A ±J spin glass on the triangular lattice, repeating every 20 sites

The infinite triangular lattice consists of the integer points (x, y), with metric R² = x² + xy + y². Spins σ = ±1 have H = −Σ J σσ′, with bonds on the pairs at R² = 1. The couplings have periods (5,0) and (0,4). Counting x from 0 along each row, the rows y = 0 to 3 of a cell are abcde, fghij, klmno, pqrst. Two letters name a bond, which may cross into the next cell. Unless listed, J = 1.

Sample 1: J = −1 on ap, bc, bq, cd, dh, ep, gh, gk, hm, kl, lm, rs.
Sample 2: J = −1 on bc, bf, bg, de, di, ei, fo, gl, hm, ij, kl, kt, mn, mq, mr, nr, ot.
Sample 3: J = −1 on ae, cr, hi, ko, kt, lp, mq, mr.
Sample 4: J = −1 on ab, ae, ch, de, ei, ej, gk, hi, ij, im, kl, kp, kt, lp, lq, no, pq, rs.

Bound each sample's ground-state energy per cell, E₀, over all configurations of the infinite lattice.

Per cell, E = −S + 2W, where S is the sum of the strengths |J|, and W is that sum over the broken (positive) terms. A loop with a negative product of J is frustrated: it must break a bond. If such loops are weighted so that those through each term add to at most its strength, their total weight is at most W. Those tried here repeat no letter, and loops must close in the infinite lattice.

Sample 1 has S = 60. Its shortest candidates have 3 terms (abq, apq, bcg, bcr, bqr, cds, cgh, crs, dhi, ept, fgk, ghl, him, klp, lmq, nrs), and the best weights give W ≥ 11. Breaking ap, bc, bq, cs, ep, fg, gh, hi, kl, lm, rs in every cell would pay for these, but gives bfkg no break. Allowing up to 4, 5 terms (44, 96 candidates) gives 23/2, 12.
The certificate puts weight 1 on apq, bqr, bcg, ept, fgk, ghl, him, klp, lmq, chdts, cdsnr, mnosr. So E₀ ≥ −60 + 2·12 = −36.
Setting σ = +1 on the whole cell breaks ap, bc, bq, cd, dh, ep, gh, gk, hm, kl, lm, rs, so W = 12 and E₀ = −36. The shortest loops proved 92% of W. A ground state can break terms with spare strength only at zero density, and here these are ab, ae, af, aj, bf, de, di, ei, ej, fj, fo, ij, in, jn, jo, ko, kt, ot.

Sample 2 has S = 60. Its shortest candidates have 3 terms (abf, bcr, dei, det, dhi, fjo, fko, ghl, him, hlm, ijn, imn, klp, kpt, lmq, mnr, nrs, ost), and the best weights give W ≥ 11. Breaking ab, bc, de, fo, hi, hl, in, kp, lq, nr, os in every cell would pay for these, but gives afbq no break. Allowing up to 4, 5 terms (48, 112 candidates) gives 25/2, 13.
The certificate puts weight 1 on abf, dei, fjo, ghl, him, ijn, klp, lmq, mnr, bcrq, dsot, bgcsr, konst. So E₀ ≥ −60 + 2·13 = −34.
Setting σ = +1 only on f, g, i, k, m breaks af, bc, cg, de, fj, gh, hi, in, ko, kp, lm, nr, ot, so W = 13 and E₀ = −34. The shortest loops proved 85% of W. Strength is spare on ae, aj, ap, aq, cd, ch, dh, ej, ep, et, fg, fk, gk, pq, pt.

Sample 3 has S = 60. Its shortest candidates have 3 terms (aej, aep, bcr, crs, dhi, fko, him, klp, kpt, lmq, lpq, mnr), and the best weights give W ≥ 7. Breaking ae, cr, fk, hi, kp, lq, mn in every cell would pay for these, but gives fgko no break. Allowing up to 4 terms (36 candidates) gives 8.
The certificate puts weight 1 on aep, dhi; 1/2 on bcr, crs, kpt, klp, lpq, lmq, fkto, fgko, fjok, imrn, mnsr, mnrq. So E₀ ≥ −60 + 2·8 = −44.
Setting σ = +1 on the whole cell breaks ae, cr, hi, ko, kt, lp, mq, mr, so W = 8 and E₀ = −44. The shortest loops proved 88% of W.

Sample 4 has S = 60. Its shortest candidates have 3 terms (abf, abq, aep, apq, cdh, cgh, crs, det, dhi, eij, fgk, ijn, imn, jno, klp, kot, lmq, lpq, nos, nrs), and the best weights give W ≥ 13. Breaking ab, ap, ch, de, di, fg, ij, im, ko, lm, lp, no, rs in every cell would pay for these, but gives bfkg no break. Allowing up to 4, 5, 6 terms (52, 122, 272 candidates) gives 13, 13, 14.
The certificate puts weight 1 on abq, aep, crs, cgh, dhi, det, eij, imn, jno, bfkg, hlqm, kost, fglpto, klmrqp. So E₀ ≥ −60 + 2·14 = −32.
Setting σ = +1 only on e, i, k breaks ab, ch, di, ei, ep, et, fk, in, ko, lp, lq, no, pq, rs, so W = 14 and E₀ = −32. The shortest loops proved 93% of W. Strength is spare on af, aj, bc, br, cd, ds, fj, nr, ns.

All this took 0.4 s, with the cell's loops already listed.